Raising a 2-RDM bound without knowing the answer: 8 electrons in 7 orbitals of the molecule C=C=C(C)S with its C3–C4 bond stretched to 3.70 Å

The molecule C₄H₆S (SMILES C=C=C(C)S, with its heavy atoms numbered from the left), with its C3–C4 bond stretched from 1.50 to 3.70 Å. Its heavy atoms lie in the xy plane. Bond lengths in Å: C1–C2, C2–C3 1.30. We keep 8 electrons in 7 atom-centred combinations of RHF/6-31G orbitals, and freeze the other 38. They are 1 = sp(C2→C3), 2 = sp(C3→C2), 3 = sp(C3→C4), 4 = p(C4→C3), 5 = pz(S), 6 = p(C1), 7 = p(C2).

H = Σ h_pq E_pq + ½ Σ (pq|rs)(E_pq E_rs − δ_qr E_ps), where E_pq = a_p†a_q + b_p†b_q, and a and b annihilate up and down electrons. Our bounds are for this finite model, defined by these rounded integrals, with h_pq = h_qp, (pq|rs) = (qp|rs) = (rs|pq) and all others zero. Repulsion integrals under 3 were replaced by their mean field. All energies are in millihartree.
h11 = −2822, h22 = −2856, h33 = −2597, h44 = −1360, h55 = −2030, h66 = −1778, h77 = −2517, h12 = −697, h13 = 18, h14 = −7, h16 = 4, h23 = −79, h24 = −7, h26 = −3, h27 = −4, h34 = −14, h36 = −15, h37 = −100, h46 = 30, h47 = −14, h67 = −122
(11|11) = 862, (11|22) = 570, (11|33) = 369, (11|44) = 142, (11|55) = 210, (11|66) = 298, (11|77) = 642, (22|22) = 857, (22|33) = 559, (22|44) = 168, (22|55) = 251, (22|66) = 222, (22|77) = 419, (33|33) = 652, (33|44) = 201, (33|55) = 238, (33|66) = 179, (33|77) = 299, (44|44) = 544, (44|55) = 129, (44|66) = 104, (44|77) = 132, (55|55) = 463, (55|66) = 138, (55|77) = 195, (66|66) = 595, (66|77) = 335, (77|77) = 631
(12|12) = 14, (13|13) = 15, (17|17) = 87, (23|23) = 43, (24|24) = 3, (27|27) = 3, (34|34) = 4, (37|37) = 3, (67|67) = 6
(11|12) = 15, (11|13) = −64, (11|14) = −11, (11|16) = 6, (11|17) = −3, (11|23) = 12, (11|24) = 6, (11|34) = −10, (11|36) = 7, (11|46) = −3, (11|67) = −25, (22|12) = 13, (22|13) = −12, (22|14) = −3, (22|23) = 17, (22|24) = 8, (22|34) = −22, (22|36) = 14, (22|46) = −9, (22|47) = 5, (22|67) = −15, (33|12) = −15, (33|13) = 31, (33|16) = −3, (33|17) = 13, (33|23) = 18, (33|24) = −6, (33|26) = 5, (33|34) = −11, (33|36) = 11, (33|37) = −9, (33|46) = −7, (33|47) = 5, (33|67) = −9, (44|13) = 7, (44|17) = 5, (44|34) = −11, (44|46) = 8, (55|13) = 5, (55|17) = −11, (55|23) = −15, (55|27) = −4, (55|46) = −3, (55|47) = 6, (66|13) = −16, (66|23) = 5, (66|36) = 7, (66|37) = −4, (66|46) = 6, (66|67) = −11, (77|13) = −44, (77|14) = −8, (77|16) = 4, (77|23) = 12, (77|24) = 4, (77|34) = −7, (77|36) = 6, (77|37) = −5, (77|67) = −13
(12|13) = −5, (12|37) = 3, (13|17) = 6, (13|23) = −5, (16|17) = −10, (17|23) = 15, (17|24) = −4, (17|26) = 3, (17|27) = 4, (17|37) = −9, (17|47) = −3, (23|24) = −6, (23|26) = 4, (23|27) = 4, (23|34) = −4, (23|36) = 3, (23|37) = −3

We want a good lower bound on the energy E of the lowest singlet, and will compare with a trial state only at the end. The variational 2-RDM (two-electron reduced density matrix) lower bound, or bootstrap, is a semidefinite program. Its unknowns are the one- and two-body moments (expectation values), and it minimizes ⟨H⟩ under conditions that the true state meets. The moments that it finds, the minimizer, need not be those of any state. They can be taken real, and averaged over spin rotations and the changes of orbitals' signs that leave H unchanged. We start with the sum rules ⟨N⟩ = 8, ⟨E_pq N⟩ = 8⟨E_pq⟩ and ⟨S²⟩ = 0, and with ⟨O†O⟩ ≥ 0 for every O that removes two electrons (the P condition), adds two (Q) or moves one (G). At each step we try further conditions, going on to larger ones, up to a limit, if none gains much. We shortlist them by their results, and from that list keep the cheapest that gains at least two thirds as much as the best.

For orbital 1, say, α1 = a1†a1, β1 = b1†b1, α1′ = 1 − α1, n1 = E11, q1 = n1 − 1, S1 is its spin, and s1 projects on single occupation. Numbers are computed in floating point unless they are called proved. Proved bounds are rounded outwards. Unproved energies and gains can be off by 1 in their last digit, as we round them so that they add up. Working uses the printed numbers, an expectation value given without working uses the unrounded moments, and a 0 may be a small number rounded.

Step 1. P, Q and G give −12227.575. We show a few of the moments, rounded, in units of 10⁻⁴.
moment | meaning | minimizer
q3 | excess electrons in sp(C3→C4) | 1541
q4 | excess electrons in p(C4→C3) | −708
q7 | excess electrons in p(C2) | −605
q1q2 | excess electrons in sp(C2→C3) times excess electrons in sp(C3→C2) | −4401
q6q7 | excess electrons in p(C1) times excess electrons in p(C2) | −2526
q3q7 | excess electrons in sp(C3→C4) times excess electrons in p(C2) | −1069
S3·S4 | spin correlation of sp(C3→C4) and p(C4→C3) | −5231
S6·S7 | spin correlation of p(C1) and p(C2) | −4170
S1·S2 | spin correlation of sp(C2→C3) and sp(C3→C2) | −4139
E21 | an electron from sp(C2→C3) to sp(C3→C2) | 9842
E21E76 | electrons from sp(C2→C3) to sp(C3→C2) and from p(C1) to p(C2) | 8419
E76 | an electron from p(C1) to p(C2) | 8183

Erdahl's T1 condition is ⟨O†O + OO†⟩ ≥ 0 for any sum O of products of three annihilators. The three-body terms cancel. T2 is like T1, but for products of a creator followed by two annihilators. The negative eigenvalues of the whole T1 matrix, over spin orbitals, add up to −1793 in those units, with most weight on products of the orbitals 347 (8%), 367 (8%), 346 (6%) and 467 (6%). Those of T2 add up to −8365, led by 4†37 (3%), 3†34 (3%), 4†67 (2%) and 7†34 (2%).

To find the numbered tests, we scan thousands of simple inequalities at the minimizer, and pick a few that it breaks, favouring short ones with a large estimated gain.

(1) This tests the amplitude for moving an electron from p(C4→C3) to p(C2) with the T2 operators u = b4†a6a7, v = b3†a3a6 and w = b4†a3a7, writing (u,v) for ⟨u†v + vu†⟩.
(u,u) = ⟨β4′α6α7 + β4α6′α7′⟩ = ⟨¼ − ¼ q4q6 − ¼ q4q7 + ¼ q6q7 + ⅓ S4·S6 + ⅓ S4·S7 + ⅓ S6·S7⟩ = 93
(v,v) = ⟨α3β3′α6 + α3′β3α6′⟩ = ⟨½ s3 + ⅔ S3·S6⟩ = 4436
(w,w) = ⟨α3β4′α7 + α3′β4α7′⟩ = ⟨¼ − ¼ q3q4 + ¼ q3q7 − ¼ q4q7 + ⅓ S3·S4 + ⅓ S3·S7 + ⅓ S4·S7⟩ = 515
(u,v) = ⟨a7†b3†b4a3⟩ = ⟨⅙ E74 + ⅙ E74q3 + ⅓ E34E73⟩ = 668
(u,w) = ⟨−a6†a3β4 + a6†a3α7⟩ = ⟨−⅙ E63 − ⅓ E63q4 + ⅙ E63q7 − ⅙ E43E64 − ⅙ E73E67⟩ = −201
(v,w) = ⟨−a7†b3†b4a6⟩ = ⟨−⅓ E34E76 − ⅙ E74E36⟩ = −1095
For O = 9u − v + w, (O,O) = 81(93) + 4436 + 515 − 18(668) + 18(−201) − 2(−1095) = −968, which is impossible.

Braces limit O to some orbitals. Three sets in braces give the orbitals for each of O's three factors. We can ask that a few orbitals have a positive reduced density matrix, with only the electron numbers and spins that the other orbitals can complete. Its higher moments are new unknowns, shared with any other condition on those orbitals.
A condition's cost is its number of Lagrange multipliers: one for an equation or inequality, and r(r + 1)/2 for each spin block with r rows, which makes 3724 for P, Q and G. Its least eigenvalue is that of its matrix at the current minimizer, in the moments' units, with a row for each distinct product of operators. Its gain is the rise in the bound when we add it and solve again. A density matrix has a row for each allowed state. Higher moments are chosen to make the least eigenvalue as large as possible, even where kept conditions share them.
To search for good orbitals for a type of condition, we estimate the gains of many choices, solve with up to three of the most promising, and list the best. Other candidates may just take the orbitals of a numbered test. In all we solve with 11 conditions, and list 5.
condition | cost | least eigenvalue | gain
(1) with any coefficients | 6 | −12 | 0.187
T2 on {3,4}†{6,7}{3,6,7} | 157 | −38 | 0.647
T1 on {3,4,6,7} | 220 | −74 | 2.353
density matrices of {3,4,6}, {3,6,7} and {4,6,7} | 315 | −6.5 | 2.363
T1 on {3,6}{2,4,6,7}{3,4,6,7} | 510 | −71 | 2.610
We keep T1 on {3,4,6,7}, and the bound rises to −12225.222.

Step 2. From here on we mostly pick moments that have changed a lot, or that a test below depends on.
moment | meaning | last minimizer | minimizer
q6 | excess electrons in p(C1) | −170 | −142
s7 | p(C2) singly occupied | 6457 | 6350
S6·S7 | spin correlation of p(C1) and p(C2) | −4170 | −4109
E76 | an electron from p(C1) to p(C2) | 8183 | 8238
E71² | a pair from sp(C2→C3) to p(C2) | −179 | −223

The negative eigenvalues of T1 add up to −1188, led by 123 (6%), 126 (6%), 127 (6%) and 347 (5%). Those of T2 add up to −4988, led by 7†12 (3%), 6†12 (2%), 3†12 (2%) and 4†34 (2%).

We solve with 11 conditions, and list 5.
condition | cost | least eigenvalue | gain
T1 on {1,2,3,7} | 220 | −19 | 1.139
density matrices of {1,2,3}, {1,2,4}, {1,2,6} and {1,2,7} | 420 | −1.5 | 1.311
T1 on {3,6}{2,4,6,7}{3,4,6,7} | 510 | −22 | 0.337
T2 on {1,2,7}†{1,2}{1,3,7} | 681 | −16 | 1.026
T1 on {1,3,6,7}{2,3,6,7}{2,3,6,7} | 721 | −28 | 2.230
The last addition has cut the gain of T1 on {3,6}{2,4,6,7}{3,4,6,7} from 2.610 to 0.337. We keep T1 on {1,3,6,7}{2,3,6,7}{2,3,6,7}, and the bound rises to −12222.992.

Step 3.
moment | meaning | last minimizer | minimizer
S1·S3 | spin correlation of sp(C2→C3) and sp(C3→C4) | −151 | −90
S1·S4 | spin correlation of sp(C2→C3) and p(C4→C3) | 84 | 31
S2·S3 | spin correlation of sp(C3→C2) and sp(C3→C4) | 139 | 81
E21 | an electron from sp(C2→C3) to sp(C3→C2) | 9843 | 9855
E76 | an electron from p(C1) to p(C2) | 8238 | 8252

The negative eigenvalues of T1 add up to −709, led by 467 (6%), 346 (6%), 347 (6%) and 127 (5%). Those of T2 add up to −2790, led by 4†34 (3%), 7†12 (2%), 4†12 (2%) and 4†37 (2%).

T2′ extends T2 by letting each of its two squares add its own single annihilators, on any of the same orbitals, to O. Three-positivity is ⟨O†O⟩ ≥ 0 for every O with terms of degree one and three, with the three-body moments as new unknowns.
We solve with 20 conditions, and list 9.
condition | cost | least eigenvalue | gain
density matrix of {1,2,7} | 105 | −0.36 | 0.100
T2 on {4,7}†{2,3}{2,4,7} | 308 | −6.7 | 0.028
density matrices of {1,2,3}, {1,2,4}, {1,2,6} and {1,2,7} | 420 | −0.54 | 0.215
density matrices of {1,2,4}, {1,2,6}, {1,2,7} and {3,4,6} | 420 | −0.58 | 0.257
T1 on {3,4}{1,2,4}{2,3,4,7} | 423 | −12 | 0.168
density matrix of {1,2,3,7} | 902 | −0.27 | 0.980
three-positivity on {1,2,7} | 1094 | −3.5 | 0.085
T1 on {1,2,3,4,6,7} | 2695 | −33 | 1.833
T2′ on {2,3,4,7}†{1,4,7}{2,3,4} | 3609 | −28 | 0.366
We keep T1 on {1,2,3,4,6,7}, and the bound rises to −12221.159.

Step 4.
moment | meaning | last minimizer | minimizer
S1·S6 | spin correlation of sp(C2→C3) and p(C1) | −174 | −135
S1·S7 | spin correlation of sp(C2→C3) and p(C2) | 188 | 146
S2·S7 | spin correlation of sp(C3→C2) and p(C2) | −205 | −158
E21 | an electron from sp(C2→C3) to sp(C3→C2) | 9855 | 9867
E76 | an electron from p(C1) to p(C2) | 8252 | 8283

The whole T1 matrix has hardly any negative part. The negative eigenvalues of T2 add up to −258, led by 3†44 (4%), 4†34 (4%), 1†12 (4%) and 3†67 (4%).

We solve with 9 conditions, and list 6.
condition | cost | least eigenvalue | gain
density matrix of {1,2,3,7} | 902 | −0.06 | 0.252
density matrices of {1,2,3,7} and {3,4,6,7} | 1804 | −0.20 | 0.405
T1 on {1,2,3,4,5,6} | 2695 | 0.05 | 0.000
all of T1 | 6958 | 0 | 0.000
T2′ on {1,3,4,6,7} | 10455 | −16 | 0.317
T2′ on {1,2,3,4,6,7}†{1,2,3,4,6}{1,2,3,4,7} | 27531 | −20 | 1.009
We keep T2′ on {1,2,3,4,6,7}†{1,2,3,4,6}{1,2,3,4,7}, and the bound rises to −12220.150.

Step 5.
moment | meaning | last minimizer | minimizer
S1·S7 | spin correlation of sp(C2→C3) and p(C2) | 146 | 124
S2·S4 | spin correlation of sp(C3→C2) and p(C4→C3) | −79 | −93
S2·S7 | spin correlation of sp(C3→C2) and p(C2) | −158 | −134
E21 | an electron from sp(C2→C3) to sp(C3→C2) | 9867 | 9873
E76 | an electron from p(C1) to p(C2) | 8283 | 8299

The whole T1 matrix has hardly any negative part.

We solve with 5 conditions, and list 4.
condition | cost | least eigenvalue | gain
density matrix of {1,2,3,4} | 902 | 0 | 0.000
density matrices of {1,2,3,4} and {1,2,3,5} | 1804 | 0 | 0.000
density matrices of {1,2,3,7} and {3,4,6,7} | 1804 | −0.01 | 0.014
all of T1 | 6958 | 0 | 0.000
We keep the density matrices of {1,2,3,7} and {3,4,6,7}, and the bound rises to −12220.136.

We stop here, as the conditions' gains have become small next to their total so far.

How much is still missing? The bound has risen by 7.439, while the sum of T2's negative eigenvalues, in units of 10⁻⁴, has gone from −8365 to −2. But that sum can't see what T2 itself misses, so a small one doesn't mean a small gap. To know, we need an upper bound.
A configuration lists the number of electrons in each orbital. The upper bound comes from a trial state, here the lowest singlet eigenvector, at −12219.970. Its main configurations, with their weights rounded down, are 1111211 28.8%, 0211211 11.8%, 2011211 11.5%, 1111202 6.3%, 1111220 6.1%, 1121210 3.8%. So the gap was 7.605 and is now 0.166, with 98% of it closed.

These five additions cost 32971. Leaving out each addition in turn would lose 0.000, 0.000, 0.035, 0.618 and 0.014. So T1 on {1,3,6,7}{2,3,6,7}{2,3,6,7}, for one, could now be dropped. For comparison, P, Q and G would leave 1.189 with all of T1 at a cost of 6958, or 0.175 with all of T2′ at a cost of 74781.

For the conditions that we kept, the Lagrange multipliers write H as a constant plus terms with nonnegative expectation values (a sum-of-squares certificate, too long to print). Rounding them and the trial state, checking in exact arithmetic and rounding the result outwards proves −12220.136 ≤ E ≤ −12219.970.
Evaluating the certificate in the trial state shows where the remaining gap is, rounded so as to add up: 0.006 in P, 0.007 in Q, 0.017 in G, 0.027 in T1 on {1,2,3,4,6,7}, 0.090 in T2′ on {1,2,3,4,6,7}†{1,2,3,4,6}{1,2,3,4,7} and 0.019 in the density matrices of {1,2,3,7} and {3,4,6,7}. The other conditions have under 0.001 each.